Two electrons in a plane and a fixed charge of −0.5 in a trap, odd under reflection: a lower bound from the local energy, built term by term

Electrons 1 and 2 move in the xy plane around a fixed centre of charge −0.5. Their distances from it are a and b, and from each other u, and ∇ acts on the coordinates of both. A harmonic trap of frequency 2 pulls both towards the centre. E is the lowest level with orbital angular momentum 0 whose spatial wave function is odd under y → −y. In atomic units
  H = −∇²/2 + V, with V = 1/(2a) + 1/(2b) + 1/u + 2a² + 2b².
A large variational calculation gives E ≈ 10.04200 (computed). The task is to prove a lower bound without a basis set.

Use Hylleraas's coordinates s = a + b, t = a − b and u. Let p = ab, and let c = (a² + b² − u²)/(2ab) be the cosine of the angle at the centre. So V = 1/u + s/(2p) + s² + t², and the configurations are |t| ≤ u ≤ s. The Cartesian coordinates x₁, y₁, x₂, y₂ are measured from the centre. The lowest state is unique and has no nodes beyond those that its symmetry forces, so it is χ times a function of s, t and u that is even in t, where χ = x₁y₂ − y₁x₂. As ∇²χ = 0, ∇²(χf) = χΔf, where Δf = ∇²f + 2∇χ·∇f/χ. Then
  |∇s|² = 2, |∇t|² = 2, |∇u|² = 2, ∇s·∇t = 0, ∇s·∇u = s(1 − c)/u, ∇t·∇u = t(1 + c)/u, Δs = 3s/p, Δt = −3t/p, Δu = 6/u.

The local energy of φ = χ exp(−S) is
  W = Hφ/φ = V + ΔS/2 − |∇S|²/2.
For any state ψ of this form, integration by parts gives ⟨ψ|H − W|ψ⟩ = ∫|∇ψ − ψ∇φ/φ|²/2 ≥ 0, so E ≥ inf W (Barta's inequality). Here S must be finite inside the region. It may have cusps, but no kink across a surface, which would add a delta function to W. W is concave in the coefficients of S, so optimizing them is a convex problem with one constraint for each configuration, and only a few constraints are active. Adding a multiple of f to S changes W at the rate Δf/2 − ∇S·∇f. It can raise the best bound by at most its coefficient times the sum of these rates, weighted by the active constraints' Lagrange multipliers. Limits are for ε → 0⁺. Where W diverges, the constraint is that its leading coefficient is not negative, and the rates are those of that coefficient. The rates use the printed coefficients. Multipliers and optimized values are only computed. The multipliers add up to 1, apart from those where W diverges, and negligible ones are left out. “Proved” means that W ≥ the bound, with its denominators cleared, was verified rigorously for all configurations by Bernstein subdivision. Proved bounds are rounded down, and the gaps and their percentages come from the bounds and E as printed.

Start with S = αs + βu + γ(a² + b²), for which
  W = (3β + 1)/u + 8γ − β² + (3α + 1)s/(2p) + s² + t² − (α + γa + γb)² − (γa − γb)² − βs(1 − c)(α + γa + γb)/u − βt(1 + c)(γa − γb)/u.
With γ = 1, β = −0.16 and α = −0.15, E ≥ 9.883 is proved, which leaves a gap of 0.16 to the computed E.
At the optimum, the active constraints are:
  (1) s = 1.86, t = 0, u = 1.36 (94° apart as seen from the centre): multiplier 1
  (2) s = 1/ε, t = 0, u = 1/ε (both far away, in line on opposite sides of the centre): ε²W → 1 − γ², multiplier 1
Constraint (1) lies on t = 0, where
  W = −β²(s² − u²)/s² + 2(3α + 1)/s + (3β + 1)/u + 8γ + s² − (α + βu/s + γs)².

Each new term comes from a scan of simple ones, with constants sized from the variational wave function. Every candidate in turn is added, with all the coefficients roughly optimized, and one is picked by how much of the gap it closes, with a penalty for a long Δf. The other candidates shown are sampled afterwards, favouring those that gain, but leaving out any that beat it or nearly tie. Pairs of the candidates shown are tried too, though some may be skipped. A pair is kept only if it looks clearly better than those tried that include the term picked and have no tiny coefficient. The search also tries dropping a term that it added earlier, or changing any constant in it. These tries are reported only when they are adopted.

Round 1. About 90 candidates are tried for a term δf, including these:
  f = ln(3 + s + u), Δf = 6/(u(3 + s + u)) + 3s/(p(3 + s + u)) − 4/(3 + s + u)² − 2s(1 − c)/(u(3 + s + u)²).
  f = 1/(3 + s + u), Δf = −6/(u(3 + s + u)²) − 3s/(p(3 + s + u)²) + 8/(3 + s + u)³ + 4s(1 − c)/(u(3 + s + u)³).
  f = a²/(1 + a) + b²/(1 + b), Δf = 8/(1 + a) − 7a/(1 + a)² + 2a²/(1 + a)³ + 8/(1 + b) − 7b/(1 + b)² + 2b²/(1 + b)³.
  f = 1/(10 + s + u), Δf = −6/(u(10 + s + u)²) − 3s/(p(10 + s + u)²) + 8/(10 + s + u)³ + 4s(1 − c)/(u(10 + s + u)³).
The rates are left out, because not all their weighted sums are reliable.
With all the coefficients optimized again:
  f | best δ | bound
  ln(3 + s + u) | −1.0 | 9.972
  1/(3 + s + u) | 2.1 | 9.942
  a²/(1 + a) + b²/(1 + b) | 0.24 | 9.949
  1/(10 + s + u) | 26 | 9.958
Keep ln(3 + s + u), so that S = αs + βu + γ(a² + b²) + δ ln(3 + s + u).
With δ = −1, γ = 0.9998, β = 0.003 and α = 0, E ≥ 9.972 is proved, which leaves a gap of 0.070.
At the optimum, the active constraints are:
  (1) s = 1.69, t = 0, u = 1.21 (91° apart as seen from the centre): multiplier 0.617
  (2) s = 1.87, t = 0, u = 1.34 (92° apart as seen from the centre): multiplier 0.33
  (3) s = 5, t = 0, u = 4 (106° apart as seen from the centre): multiplier 0.05
  (4) s = 9, t = 0, u = 9 (in line on opposite sides of the centre): multiplier 0.003
  (5) s = ε + ε², t = ε, u = ε (both at the centre, in line on the same side of the centre): ε²W → 3α + δ + 1, multiplier 0.018
Constraint (4) lies on s = u, t = 0, where
  W = 3(2α + β + 1)/u + 8γ + u² + 9δ/(u(3 + 2u)) − 4δ/(3 + 2u)² − (α + β + γu + 2δ/(3 + 2u))².

Round 2. About 80 candidates are tried for a term ηf, including these:
  f = t²/(5 + s)³, Δf = 4/(5 + s)³ − 6t²/(p(5 + s)³) − 9st²/(p(5 + s)⁴) + 24t²/(5 + s)⁵.
  f = t²/(2 + s)², Δf = 4/(2 + s)² − 6t²/(p(2 + s)²) − 6st²/(p(2 + s)³) + 12t²/(2 + s)⁴.
  f = ln(5 + s), Δf = 3s/(p(5 + s)) − 2/(5 + s)².
  f = a²/(1 + a) + b²/(1 + b).
  f = t²/s, Δf = 4/s + 4t²/s³ − 9t²/(sp).
  f = u²/(2 + u), Δf = 16/(2 + u) − 14u/(2 + u)² + 4u²/(2 + u)³.
With all the coefficients optimized again:
  f | rates at (1), (2), (3), (4), (5) | weighted sum | best η | bound
  t²/(5 + s)³ | 0.0067, 0.0062, 0.002, 0.00073, 0 | 0.0063 | 7.5 | 10.015
  t²/(2 + s)² | 0.15, 0.13, 0.041, 0.017, 0 | 0.14 | 0.35 | 10.016
  ln(5 + s) | 0.090, −0.019, −0.86, −1.2, 0.6 | 0.013 | no gain (meaning under about 1% of what is left to gain)
  a²/(1 + a) + b²/(1 + b) | 0.85, 0.29, −7.8, −17, 0 | 0.18 | no gain
  t²/s | 1.2, 1.1, 0.4, 0.22, −9 | 0.96 | no gain
  u²/(2 + u) | 0.63, 0.28, −6.1, −17, 0 | 0.13 | 0.017 | 9.973
Keep t²/(2 + s)², so that S = αs + βu + γ(a² + b²) + δ ln(3 + s + u) + ηt²/(2 + s)².
With η = 0.35, δ = −0.99, γ = 0.9995, β = −0.003 and α = −0.003, E ≥ 10.015 is proved, which leaves a gap of 0.027.
At the optimum, the active constraints are:
  (1) s = 2.04, t = 0.56, u = 1.38 (80° apart as seen from the centre): multiplier 1
  (2) s = ε + ε², t = ε, u = ε (both at the centre, in line on the same side of the centre): ε²W → 3α + δ + 1, multiplier 0.09
  (3) s = 1/ε, t = 0, u = 1/ε (both far away, in line on opposite sides of the centre): ε²W → 1 − γ², multiplier 0.083
  (4) s = 2ε, t = ε, u = ε (both at the centre, in line on the same side of the centre): εW → 4α + 3β + 7δ/3 + 7/3, multiplier 0.024

Round 3. About 70 candidates are tried for a term ζf, including these:
  f = t²/(0.5 + u), Δf = 4/(0.5 + u) − 6t²/(p(0.5 + u)) − 2t²(5 + 2c)/(u(0.5 + u)²) + 4t²/(0.5 + u)³.
  f = u³/s², Δf = 6u(3 + 2c)/s² + 12u³/s⁴ − 6u³/(s²p).
  f = u³/(0.5 + s)², Δf = 30u/(0.5 + s)² − 12su(1 − c)/(0.5 + s)³ − 6su³/(p(0.5 + s)³) + 12u³/(0.5 + s)⁴.
  f = ln(0.5 + s), Δf = 3s/(p(0.5 + s)) − 2/(0.5 + s)².
  f = u³/(2 + s)³, Δf = 30u/(2 + s)³ − 18su(1 − c)/(2 + s)⁴ − 9su³/(p(2 + s)⁴) + 24u³/(2 + s)⁵.
  f = ln(5 + s² + t²), Δf = 8(20 + 3s² + 3t²)/(5 + s² + t²)².
  f = u²/(2 + s), Δf = 16/(2 + s) − 4s(1 − c)/(2 + s)² − 3su²/(p(2 + s)²) + 4u²/(2 + s)³.
With all the coefficients optimized again:
  f | rates at (1), (2), (3), (4) | weighted sum | best ζ | bound
  t²/(0.5 + u) | −0.16, 0, 0, 0 | −0.16 | −0.016 | 10.0183
  u³/s² | 1.4, −6, 0, 3.1 | 0.93 | 0.0076 | 10.0213
  u³/(0.5 + s)² | 0.86, 0, 0, 0 | 0.86 | 0.010 | 10.0221
  ln(0.5 + s) | −0.31, 6, 0, 8 | 0.42 | 0.0078 | 10.0181
  u³/(2 + s)³ | 0.080, 0, 0, 0 | 0.08 | 0.097 | 10.0216
  ln(5 + s² + t²) | −0.17, 0, 0, 0 | −0.17 | −0.016 | 10.0182
  u²/(2 + s) | 0.33, 0, 0, 0 | 0.33 | 0.016 | 10.0194
Keep u³/(0.5 + s)², so that S = αs + βu + γ(a² + b²) + δ ln(3 + s + u) + ηt²/(2 + s)² + ζu³/(0.5 + s)².
With ζ = 0.01, η = 0.35, δ = −0.96, γ = 1, β = −0.0133 and α = −0.01, E ≥ 10.021 is proved, which leaves a gap of 0.021.
At the optimum, the active constraints are:
  (1) s = 1.9, t = 0.48, u = 1.38 (89° apart as seen from the centre): multiplier 0.87
  (2) s = 2.3, t = 0.9, u = 2.3 (in line on opposite sides of the centre): multiplier 0.13
  (3) s = 1/ε, t = 0, u = 1/ε (both far away, in line on opposite sides of the centre): ε²W → 1 − γ², multiplier 0.42
  (4) s = ε + ε², t = 0, u = ε² (both at the centre, in the same direction from the centre): ε²W → 3β + δ + 1, multiplier 0.13

Round 4. About 70 candidates are tried for a term κf, including these:
  f = u²/(5 + s²), Δf = 16/(5 + s²) − 8s²(1 − c)/(5 + s²)² − 4u²/(5 + s²)² − 6s²u²/(p(5 + s²)²) + 16s²u²/(5 + s²)³.
  f = t²/(5 + u), Δf = 4/(5 + u) − 6t²/(p(5 + u)) − 2t²(5 + 2c)/(u(5 + u)²) + 4t²/(5 + u)³.
  f = u/(0.5 + s), Δf = 6/(u(0.5 + s)) − 2s(1 − c)/(u(0.5 + s)²) − 3su/(p(0.5 + s)²) + 4u/(0.5 + s)³.
  f = u²/(10 + s²), Δf = 16/(10 + s²) − 8s²(1 − c)/(10 + s²)² − 4u²/(10 + s²)² − 6s²u²/(p(10 + s²)²) + 16s²u²/(10 + s²)³.
One more from the sample is left out, because its weighted sum of rates is unreliable.
With all the coefficients optimized again:
  f | rates at (1), (2), (3), (4) | weighted sum | best κ | bound
  u²/(5 + s²) | 0.046, −1.1, 0, 0 | −0.10 | −0.023 | 10.0235
  t²/(5 + u) | 0.036, −0.44, 0, 0 | −0.026 | −0.042 | 10.0229
  u/(0.5 + s) | −0.088, −0.74, 0, 6 | 0.61 | 0.027 | 10.0286
  u²/(10 + s²) | 0.056, −0.76, 0, 0 | −0.050 | −0.047 | 10.0239
Keep u/(0.5 + s), so that S = αs + βu + γ(a² + b²) + δ ln(3 + s + u) + ηt²/(2 + s)² + ζu³/(0.5 + s)² + κu/(0.5 + s).
With κ = 0.027, ζ = 0.015, η = 0.37, δ = −1.02, γ = 0.9996, β = −0.0285 and α = 0.014, E ≥ 10.0282 is proved, which leaves a gap of 0.014.
At the optimum, the active constraints are:
  (1) s = 1.93, t = 0.37, u = 1.19 (73° apart as seen from the centre): multiplier 0.7599
  (2) s = 2.47, t = 1.12, u = 2.47 (in line on opposite sides of the centre): multiplier 0.21
  (3) s = 0.5, t = 0.15, u = 0.5 (in line on opposite sides of the centre): multiplier 0.03
  (4) s = 10, t = 0, u = 3 (35° apart as seen from the centre): multiplier 0.0001

Round 5. About 55 candidates are tried for a term νf, including these:
  f = t²/u, Δf = −2t²(3 + 2c)/u³ + 4/u − 6t²/(up).
  f = t²/(5 + s)², Δf = 4/(5 + s)² − 6t²/(p(5 + s)²) − 6st²/(p(5 + s)³) + 12t²/(5 + s)⁴.
  f = t²/(5 + s), Δf = 4/(5 + s) − 6t²/(p(5 + s)) − 3st²/(p(5 + s)²) + 4t²/(5 + s)³.
  f = t²u/s, Δf = 2t²(4 + 3c)/(su) + 4u/s + 4t²u/s³ − 9t²u/(sp).
  f = u²/(2 + u).
With all the coefficients optimized again:
  f | rates at (1), (2), (3), (4) | weighted sum | best ν | bound
  t²/u | 0.75, −1.7, 1.2, 0.67 | 0.25 | 0.0022 | 10.0289
  t²/(5 + s)² | 0.0217, −0.103, 0.0201, 0.00889 | −0.0045 | −0.18 | 10.0290
  t²/(5 + s) | 0.15, −0.81, 0.12, 0.13 | −0.053 | −0.019 | 10.0292
  t²u/s | 0.84, −7.2, 0.39, 0.6 | −0.86 | −0.0019 | 10.0296
  u²/(2 + u) | 0.653, −2.46, 2.68, −3.96 | 0.060 | 0.17 | 10.0350
Keep u²/(2 + u), so that S = αs + βu + γ(a² + b²) + δ ln(3 + s + u) + ηt²/(2 + s)² + ζu³/(0.5 + s)² + κu/(0.5 + s) + νu²/(2 + u).
With ν = 0.17, κ = 0.086, ζ = 0.0009, η = 0.37, δ = −0.81, γ = 1, β = −0.186 and α = −0.0094, E ≥ 10.0347 is proved, which leaves a gap of 0.0073.
At the optimum, the active constraints are:
  (1) s = 1.75, t = 0, u = 0.98 (68° apart as seen from the centre): multiplier 0.44
  (2) s = 2.4, t = 0.79, u = 1.91 (100° apart as seen from the centre): multiplier 0.41
  (3) s = 2.21, t = 0.95, u = 2.21 (in line on opposite sides of the centre): multiplier 0.09
  (4) s = 0.91, t = 0.39, u = 0.91 (in line on opposite sides of the centre): multiplier 0.06
  (5) s = 0.7 + ε, t = 0, u = ε (electrons 1 and 2 together): εW → 3β + 30δ/37 + 5κ/2 + 1, multiplier 0.018

Round 6. The term u³/(0.5 + s)² now adds little, as the others alone can reach 10.0348.
Drop it, so that S = αs + βu + γ(a² + b²) + δ ln(3 + s + u) + ηt²/(2 + s)² + κu/(0.5 + s) + νu²/(2 + u).
With ν = 0.17, κ = 0.084, η = 0.37, δ = −0.82, γ = 0.9992, β = −0.1816 and α = −0.0081, E ≥ 10.0344 is proved, which leaves a gap of 0.0076.
At the optimum, the active constraints are:
  (1) s = 2.3, t = 0.74, u = 1.77 (95° apart as seen from the centre): multiplier 0.59
  (2) s = 1.73, t = 0, u = 1.02 (72° apart as seen from the centre): multiplier 0.33
  (3) s = 0.93, t = 0.37, u = 0.93 (in line on opposite sides of the centre): multiplier 0.08
  (4) s = 0.7 + ε, t = 0, u = ε (electrons 1 and 2 together): εW → 3β + 30δ/37 + 5κ/2 + 1, multiplier 0.046

Round 7. About 55 candidates are tried for a term ζf, including these:
  f = t²/(5 + s).
  f = u²/(2 + s)³, Δf = 16/(2 + s)³ − 12s(1 − c)/(2 + s)⁴ − 9su²/(p(2 + s)⁴) + 24u²/(2 + s)⁵.
  f = 1/(1 + s + u), Δf = −6/(u(1 + s + u)²) − 3s/(p(1 + s + u)²) + 8/(1 + s + u)³ + 4s(1 − c)/(u(1 + s + u)³).
  f = su²/(2 + s² + t²).
  f = t²/(0.5 + u)², Δf = 4/(0.5 + u)² − 6t²/(p(0.5 + u)²) − 4t²(5 + 2c)/(u(0.5 + u)³) + 12t²/(0.5 + u)⁴.
  f = u²/(0.5 + s)³, Δf = 16/(0.5 + s)³ − 12s(1 − c)/(0.5 + s)⁴ − 9su²/(p(0.5 + s)⁴) + 24u²/(0.5 + s)⁵.
With all the coefficients optimized again:
  f | rates at (1), (2), (3), (4) | weighted sum | best ζ | bound
  t²/(5 + s) | −0.20, 0.30, −0.17, 0 | −0.033 | −0.012 | 10.0350
  u²/(2 + s)³ | −0.021, 0.068, −0.095, 0 | 0.0025 | 0.044 | 10.0348
  1/(1 + s + u) | 0.15, −0.026, −0.74, −1.0 | −0.025 | −0.015 | 10.0350
  su²/(2 + s² + t²) | −0.77, 1.4, 3.0, 0 | 0.25 | 0.0088 | 10.0363
  t²/(0.5 + u)² | −0.15, 0.87, −0.43, 0 | 0.16 | 0.0072 | 10.0351
  u²/(0.5 + s)³ | 0.028, 0.32, −3.0, 0 | −0.12 | −0.052 | 10.0374
Keep u²/(0.5 + s)³, so that S = αs + βu + γ(a² + b²) + δ ln(3 + s + u) + ηt²/(2 + s)² + κu/(0.5 + s) + νu²/(2 + u) + ζu²/(0.5 + s)³.
With ζ = −0.05, ν = 0.206, κ = 0.175, η = 0.4, δ = −0.88, γ = 0.9966, β = −0.225 and α = 0.0205, E ≥ 10.0372 is proved, which leaves a gap of 0.0048.

In all, S = 0.0205s − 0.225u + 0.9966(a² + b²) − 0.88 ln(3 + s + u) + 0.4t²/(2 + s)² + 0.175u/(0.5 + s) + 0.206u²/(2 + u) − 0.05u²/(0.5 + s)³
gives E ≥ 10.0372. The gap is 3.0% of the first one. Optimized, all the terms give 10.0374, and leaving out one that was added earlier would give:
  without ln(3 + s + u): 9.988
  without t²/(2 + s)²: 9.988
  without u/(0.5 + s): 10.018
  without u²/(2 + u): 10.019